Random pinning in a harmonic kagome lattice: the zero-point energy

Atoms of mass 1 on the infinite kagome lattice (corner-sharing triangles) have one displacement x each. A site has 4 neighbours. A bond costs ½K(x_i − x_j)², with K = 1, and each site has a tether 2x². Independently, with probability 3/4, each tether has its stiffness multiplied by 4.
Bound the quantum ground-state energy per atom, e, with ħ = 1.

Bounds and ranges, including those in percent, are rounded outwards (lower ends down, upper ends up). Gaps and other percentages come from the printed bounds.

Let ξ = 1 or 4 be the factor on a tether's stiffness, so that ξ_k = ⟨ξᵏ⟩ = 13/4, 49/4, 193/4, 769/4. With D the force-constant matrix in mass-weighted coordinates, e = ½ tr √D per atom. This is 1.401983 to 1.401984 if every ξ = 1, and 2.233186 to 2.233187 if every ξ = 4. It is jointly concave in the ξ's and, as a trace norm, jointly convex in their square roots. By Jensen's inequality, the uniform crystal with ξ = 13/4 gives e ≤ 2.0579, and that with ξ = 49/16 = ⟨√ξ⟩² gives e ≥ 2.0115. Raising one ξ lowers D^(−1/2), and with it the slope of e in any other, so e is also concave in the probability. Two pure domains thus give e ≥ 1/4 × 1.401983 + 3/4 × 2.233186 ≥ 2.0253.

At most μ₀ = 1 mode per atom can have ω > 0. The moments μ_k = tr Dᵏ per atom are sums over closed walks on the atoms. Staying has the weight (4 + 4ξ)/m, and stepping along a bond −K/m. Using one tether j times brings a factor ξ_j:
μ₁ = 4 + 4ξ₁ = 17
μ₂ = 20 + 32ξ₁ + 16ξ₂ = 320
μ₃ = 108 + 240ξ₁ + 192ξ₂ + 64ξ₃ = 6328
μ₄ = 604 + 1728ξ₁ + 1792ξ₂ + 128ξ₁² + 1024ξ₃ + 256ξ₄ = 128148

Now 2e sums ω over the modes, and μ_k sums ω²ᵏ. By Hölder's inequality, e ≤ ½√(μ₀μ₁) ≤ 2.0616 and e ≥ ½√(μ₁³/μ₂) ≥ 1.9591. Polynomials that are nonnegative for ω ≥ 0 and have no odd power beyond ω, summed over the modes, do better:
(ω − 3)²(ω − 5)²(ω² + 16ω + 79) = ω⁶ − 83ω⁴ + 3811ω² − 15360ω + 17775 ≥ 0, so 30720e ≤ 17775μ₀ + 3811μ₁ − 83μ₂ + μ₃, or e ≤ 2.0290.
ω(ω − 4)⁴(ω³ + 16ω² + 92.8ω + 204.8) = ω⁸ − 67.2ω⁶ + 1792ω⁴ − 28672ω² + 52428.8ω ≥ 0, so 104857.6e ≥ 28672μ₁ − 1792μ₂ + 67.2μ₃ − μ₄, or e ≥ 2.0129.

Such polynomials with n double roots need the moments up to μ_2n, and the best roots are Gauss nodes. The moments are exact, from an expansion in the fluctuations of ξ with the listed number of terms.
n | μ_2n/μ_(2n−1) | terms | e ≥ | e ≤ | gap/upper bound | seconds from n − 1 to n
2 | 20.3 | 22 | 2.0212 | 2.0268 | 0.28% | 0.002
3 | 20.7 | 72 | 2.02582 | 2.02615 | 0.016% | 0.003
4 | 20.9 | 218 | 2.026069 | 2.026109 | 0.0020% | 0.004
5 | 21.1 | 640 | 2.026103 | 2.026106 | 0.00015% | 0.005
In all, 2.026103 ≤ e ≤ 2.026106.

The random mixture lies 0.035% to 0.036% above two pure domains. At other probabilities, with n = 12:
probability | μ₁ | μ₂ | e ≥ | e ≤ | excess over domains
0.1 | 9.2 | 101.6 | 1.485465 | 1.485466 | 0.024% to 0.025%
0.25 | 11 | 152 | 1.610530 | 1.610531 | 0.046% to 0.047%
0.5 | 14 | 236 | 1.818562 | 1.818563 | 0.053% to 0.054%
0.9 | 18.8 | 370.4 | 2.150408 | 2.150409 | 0.015% to 0.016%